A sum of squares for an Ising model with transverse fields on some sites on a star with three arms

Each site has a spin ½ with Pauli matrices X, Y, Z, and a string is a product of these. Enclose the lowest eigenvalue E₀ of
  (a) H = −4Z₁Z₂ − 4Z₁Z₃ − 4Z₁Z₄ − X₁ − 4X₄
  (b) H = 2Z₁Z₂ + 2Z₁Z₃ + 2Z₁Z₄ − 2X₁ − X₃
  (c) H = 3Z₁Z₂ + 3Z₁Z₃ + 3Z₁Z₄ − 2X₁ − X₄

Bounds are rounded outwards (lower ones down, upper ones up). Unless stated otherwise, percentages come from the rounded numbers as printed.

(a) Giving each term its own lowest eigenvalue, E₀ ≥ −17. The aim is to write the energy as a constant plus squares A†A, whose means cannot be negative. H is unchanged by the site permutation (2 3). Average the ground state over the group that this generates, and write ≃ between operators that then have equal means. Then H ≃ −8Z₁Z₂ − 4Z₁Z₄ − X₁ − 4X₄. In A†A, two strings with real coefficients leave a cross term only if they commute, and a relative factor i reverses that. Take
  A₁ = 2Z₁Z₄ − 2X₄ − 3iZ₁Y₄
    A₁†A₁ = 17 − 12X₄ − 12Z₁Z₄
  A₂ = 8 − 8Z₁Z₃ − X₁
    A₂² = 129 − 128Z₁Z₃ − 16X₁ ≃ 129 − 128Z₁Z₂ − 16X₁
Let W = 16A₁†A₁ + 3A₂², and compare it with the energy term by term:
operator | coefficient in W | in 48H
Z₁Z₂ | 3·(−128) = −384 | −384
Z₁Z₄ | 16·(−12) = −192 | −192
X₁ | 3·(−16) = −48 | −48
X₄ | 16·(−12) = −192 | −192
1 | 16·17 + 3·129 = 659 | 0
So 48H ≃ W − 659. As ⟨W⟩ ≥ 0, E₀ ≥ −659/48 ≥ −13.7292.

For an upper bound, take these blocks side by side (unnormalized, with Z = 1 on ↑):
  5|↑↑↑⟩ + 2|↑↑↓⟩ on sites 1, 2 and 4, with ⟨X₁⟩ = 0, ⟨Z₁⟩ = ⟨Z₁Z₂⟩ = 1, ⟨X₄⟩ = 20/29, ⟨Z₁Z₄⟩ = 21/29
  |↑⟩ on site 3, with ⟨Z₃⟩ = 1
A term's mean is the product of its parts' means in the blocks. This gives ⟨H⟩ = −4 − 4 − 4·(21/29) − 4·(20/29) = −396/29 ≤ −13.6551.

Hence −13.7292 ≤ E₀ ≤ −13.6551, a gap of 0.54% of the trial energy's depth below the spectrum's mean (at 0). Numerically (uncertified) E₀ ≈ −13.7063, so the upper bound has 69% of the slack. Of the unrounded lower bound's slack in the ground state, in shares rounded to add up, the squares in turn hold 76%, 24%.

(b) Term by term, E₀ ≥ −9. H is unchanged by the site permutation (2 4). Average the ground state over the group that this generates, and write ≃ between operators that then have equal means. Then H ≃ 4Z₁Z₂ + 2Z₁Z₃ − 2X₁ − X₃. Take
  A₁ = 4 − 10X₁ + 10iY₁Z₂ + iZ₁Y₃
    A₁†A₁ = 217 − 80X₁ + 200Z₁Z₂ − 20Y₁Y₃
  A₂ = 6Z₁ + 6Z₃ − 2iY₁ − 3iY₃
    A₂†A₂ = 85 + 72Z₁Z₃ − 24X₁ − 36X₃ + 12Y₁Y₃
Let W = 3A₁†A₁ + 5A₂†A₂:
operator | in W | in 180H
Z₁Z₂ | 3·200 = 600 | 720
Z₁Z₃ | 5·72 = 360 | 360
X₁ | 3·(−80) + 5·(−24) = −360 | −360
X₃ | 5·(−36) = −180 | −180
Y₁Y₃ | 3·(−20) + 5·12 = 0 | 0
1 | 3·217 + 5·85 = 1076 | 0
So 180H ≃ W − 1076 + 120Z₁Z₂. As ⟨W⟩ ≥ 0 and no string's mean exceeds 1 in size, E₀ ≥ (−1076 − 120)/180 = −299/45 ≥ −6.6445.

For an upper bound, take these blocks side by side:
  |↑↑↑⟩ + 6|↓↑↑⟩ on sites 1, 2 and 4, with ⟨X₁⟩ = 12/37, ⟨Z₁⟩ = ⟨Z₁Z₂⟩ = ⟨Z₁Z₄⟩ = −35/37
  4|↑⟩ + |↓⟩ on site 3, with ⟨X₃⟩ = 8/17, ⟨Z₃⟩ = 15/17
This gives ⟨H⟩ = 2·(−35/37) + 2·(−35/37)·(15/17) + 2·(−35/37) − 2·(12/37) − 8/17 = −4134/629 ≤ −6.5723.

Hence −6.6445 ≤ E₀ ≤ −6.5723, a gap of 1.1% of the trial energy's depth below the spectrum's mean (at 0). Numerically E₀ ≈ −6.5826, so the lower bound has 86% of the slack. The squares hold 24%, 11%, and the leftover terms 65%.

(c) Term by term, E₀ ≥ −12. H is unchanged by the site permutation (2 3). Average the ground state over the group that this generates, and write ≃ between operators that then have equal means. Then H ≃ 6Z₁Z₂ + 3Z₁Z₄ − 2X₁ − X₄. Take
  A₁ = Z₁Z₂ + 3X₁ − 3iY₁Z₂
    A₁†A₁ = 19 − 6X₁ + 18Z₁Z₂
  A₂ = 3Z₁ + 3Z₄ − iY₄
    A₂†A₂ = 19 + 18Z₁Z₄ − 6X₄
Let W = 2A₁†A₁ + A₂†A₂:
operator | in W | in 6H
Z₁Z₂ | 2·18 = 36 | 36
Z₁Z₄ | 18 | 18
X₁ | 2·(−6) = −12 | −12
X₄ | −6 | −6
1 | 2·19 + 19 = 57 | 0
So 6H ≃ W − 57. Thus E₀ ≥ −19/2 = −9.5.

For an upper bound, take these blocks side by side:
  7|↑↓↓⟩ + |↓↓↓⟩ on sites 1, 2 and 3, with ⟨X₁⟩ = 7/25, ⟨Z₁⟩ = 24/25, ⟨Z₁Z₂⟩ = ⟨Z₁Z₃⟩ = −24/25
  |↑⟩ + 6|↓⟩ on site 4, with ⟨X₄⟩ = 12/37, ⟨Z₄⟩ = −35/37
This gives ⟨H⟩ = 3·(−24/25) + 3·(−24/25) + 3·(24/25)·(−35/37) − 2·(7/25) − 12/37 = −8666/925 ≤ −9.3686.

Hence −9.5 ≤ E₀ ≤ −9.3686, a gap of 1.4% of the trial energy's depth below the spectrum's mean (at 0). Numerically E₀ ≈ −9.3892, so the lower bound has 84% of the slack. The squares hold 37%, 63%.